Weighted clusters for the spin-1/2 XY model on an eight-coordinated hexagonal net, Δ = 0

Spins 1/2 sit on an infinite eight-coordinated hexagonal net. Its 3D cell has three sites (A1 to A3), and A2(0,1,0) is A2 shifted by (0,1,0) cells. Each cell's twelve bonds are equivalent, with J = 1: A1–A2, A1–A2(0,1,0), A1–A2(0,0,2), A1–A2(0,1,2), A1–A3(−1,0,1), A1–A3(−1,0,−1), A1–A3(0,1,1), A1–A3(0,1,−1), A2–A3, A2–A3(−1,0,0), A2–A3(0,0,−2), A2–A3(−1,0,−2).
H = Σ J (SˣᵢSˣⱼ + SʸᵢSʸⱼ + Δ SᶻᵢSᶻⱼ) counts each bond once, with Δ = 0 and ħ = 1. Bound the ground-state energy per site, e.

Bounds are rounded outwards (lower ones down, upper ones up). Unless stated otherwise, gaps and percentages come from the printed numbers.

Let t be the mean of ⟨SˣSˣ + SʸSʸ⟩ over the bonds and z that of ⟨SᶻSᶻ⟩ over the bonds. Then e = 4t. One bond splits by its total Sᶻ, with levels −0.5, 0.5, 0. Term by term, e ≥ −4 × 0.5 = −2.0000.

Any state bounds e from above. These repeat a unit along the given cell vectors, perhaps with commuting or disjoint gates on top, so that interval arithmetic can evaluate them on the infinite lattice.
optimized unit | repeated by | e ≤
six unentangled spins | (1,0,0) (0,1,0) (0,0,2) | −1 + 10⁻⁶
six spins with 24 commuting gates exp(−iθSᶻSᶻ), one a bond, in local axes | (1,0,0) (0,1,0) (0,0,2) | −1.0350
one 12-site cluster | (1,1,−2) (1,0,0) (0,1,2) | −1.0152
one 12-site cluster joined by three 4-site gates | (1,1,−2) (1,0,0) (0,1,2) | −1.0237

For Anderson's cluster bound, spread one cell's total couplings, 12 for t and 0 for z, over the matching terms in a cluster, to make an operator W. Averaged over its symmetry copies, ⟨W⟩ = 3e in the ground state, so e ≥ λ/3 for its lowest eigenvalue λ. The weights can be tuned, and other terms added with weights that cancel over equivalent places, since neither changes that average. These are six of 50 clusters tried with tuned weights, each the best trade-off of bound and simplicity in its size range, except IV, picked as a weaker contrast:
I, A1 with four of its eight neighbours: A1, A2, A2(0,1,0), A3(−1,0,−1), A3(0,1,−1)
II, A1 with five of its eight neighbours and one further site: A1, A2, A2(0,1,0), A3(−1,0,−1), A3(0,1,−1), A1(0,0,−2), A3(−1,0,1)
III, A1 with its eight neighbours: A1, A2, A2(0,1,0), A2(0,0,2), A3(−1,0,1), A3(−1,0,−1), A3(0,1,1), A3(0,1,−1), A2(0,1,2)
IV, a square with four of its 22 neighbours and one further site: A1, A2, A3, A2(0,0,2), A1(1,0,1), A1(1,0,−1), A3(0,1,1), A3(0,1,−1), A2(1,1,1)
V, A1 with its eight neighbours and two further sites: A1, A2, A2(0,1,0), A2(0,0,2), A3(−1,0,1), A3(−1,0,−1), A3(0,1,1), A3(0,1,−1), A2(0,1,2), A1(0,0,2), A1(0,0,−2)
VI, A1 with its eight neighbours and four further sites: A1, A2, A2(0,1,0), A3(−1,0,−1), A3(0,1,−1), A1(0,0,−2), A3(−1,0,1), A3(0,1,1), A2(0,0,2), A2(0,1,2), A1(0,0,2), A2(0,0,1), A2(0,1,1)

The table has certified lower bounds on e, with the number of free weights in brackets. The gap is from a row's best bound to the best trial state's energy, relative to that energy's magnitude, 1.0350.
cluster | sites | bonds | equal weights | tuned weights | added pair terms | added four-site terms | gap | seconds
I | 5 | 4 | −1.2248 | none free | none free | none free | 18% | <0.1
II | 7 | 9 | −1.1780 | −1.1695 (16) | −1.1592 (24) | −1.1587 (141) | 12% | 0.4
III | 9 | 8 | −1.1181 | none free | none free | none free | 8.0% | 0.2
IV | 9 | 12 | −1.1752 | none free | −1.1629 (2) | −1.1623 (12) | 12% | 0.5
V | 11 | 16 | −1.1398 | −1.1093 (2) | −1.1030 (4) | −1.1030 (19) | 6.6% | 1
VI | 13 | 20 | −1.1425 | −1.1020 (8) | −1.0931 (24) | not run | 5.6% | 2
On VI, tuned weights close 38% of the gap from −1.1425 and added pair terms 8.3%. The 7 sites of II beat the 9 of IV by 0.0036.

Number the sites of V from 1 to 11. Each row's terms share its weight evenly.
for | terms | equal weight | mean in a ground state of that W | tuned weight
t | 1–2, 1–3, 1–4, 1–5, 1–6, 1–7, 1–8, 1–9 | 6 | −0.272 | 10.7
t | 2–11, 3–11, 4–10, 5–10, 6–11, 7–10, 8–11, 9–10 | 6 | −0.298 | 1.3
z | 1–2, 1–3, 1–4, 1–5, 1–6, 1–7, 1–8, 1–9 | 0 | −0.031 | 0.4
z | 2–11, 3–11, 4–10, 5–10, 6–11, 7–10, 8–11, 9–10 | 0 | −0.058 | −0.4
Equal weights let t be −0.298 on 2–11 but −0.272 on the equivalent 1–2. Tuning gives these two terms the weights 0.16 and 1.3, and both means become −0.277 in a mixture of the tuned W's lowest states. For total Sᶻ = 1/2, 3/2, 5/2, 7/2, 9/2, W's lowest levels are −3.3277, −3.2245, −3.0035, −2.6278, −2.0001, and no other sector goes below the least of them. With these rounded weights, interval Cholesky factorization proves W ≥ −3.3278, so e ≥ −1.1093.

That optimum still tells apart operators that the lattice makes equivalent. Added terms equalize the sets (a) and (b) in turn.
set | added terms | mean just before its turn | weight
(a) | SˣSˣ + SʸSʸ on 1–10, 1–11 | 0.242 | −2.9
(a) | SˣSˣ + SʸSʸ on 2–4, 3–9, 5–6, 7–8 | 0.271 | 2.9
(b) | Sᶻ₁Sᶻ₁₀, Sᶻ₁Sᶻ₁₁ | −0.008 | −2.2
(b) | Sᶻ₂Sᶻ₄, Sᶻ₃Sᶻ₉, Sᶻ₅Sᶻ₆, Sᶻ₇Sᶻ₈ | −0.004 | 2.2
The four earlier weights are now 13.3, −1.3, −1.5, 1.5. With this rounding, W ≥ −3.3091, so e ≥ −1.1031, a gain of 0.0062. With unrounded weights, the two steps bring 67% and 33% of the gain. The table's −1.1030 comes from a separate certificate, with the weights tuned to seven decimals.

The best lower bound is the table's entry for VI with added pair terms, whose certificate isn't printed. So −1.0931 ≤ e ≤ −1.0350, which is 0.0350 to 0.0931 below the unentangled state's −1. Quantum Monte Carlo on 1512 sites at temperature 1/40 gives an uncertified −1.0395 ± 0.0003, 92% of the way from the lower bound to the upper.
uncertified mean | optimum of cluster VI | best trial state | difference × coefficient in e
t | −0.2733 | −0.2587 | 0.0584
z | −0.0270 | −0.0172 | 0.0000
The last column adds up to 0.0584, which differs from cluster VI's gap of 0.0581 owing to rounding.

Retuning cluster V, without added terms, at other values of Δ gives these bounds, beside its uncertified means:
Δ | e ≥ | t | z
−0.6 | −1.0396 | −0.28 | −0.03
−0.4 | −1.0615 | −0.28 | −0.03
−0.2 | −1.0848 | −0.28 | −0.03
0.2 | −1.1350 | −0.28 | −0.03
0.4 | −1.1617 | −0.28 | −0.03
0.8 | −1.2184 | −0.27 | −0.04
Used as a trial state at another Δ, the original ground state has energy e + (4z)(Δ), which can't be below that row's bound. Since e ≤ −1.0350, Δ = 0.8 gives z ≥ (−1.2184 + 1.0350)/3.2 ≥ −0.058 and Δ = −0.6 gives z ≤ (−1.0396 + 1.0350)/(−2.4) ≤ 0.002.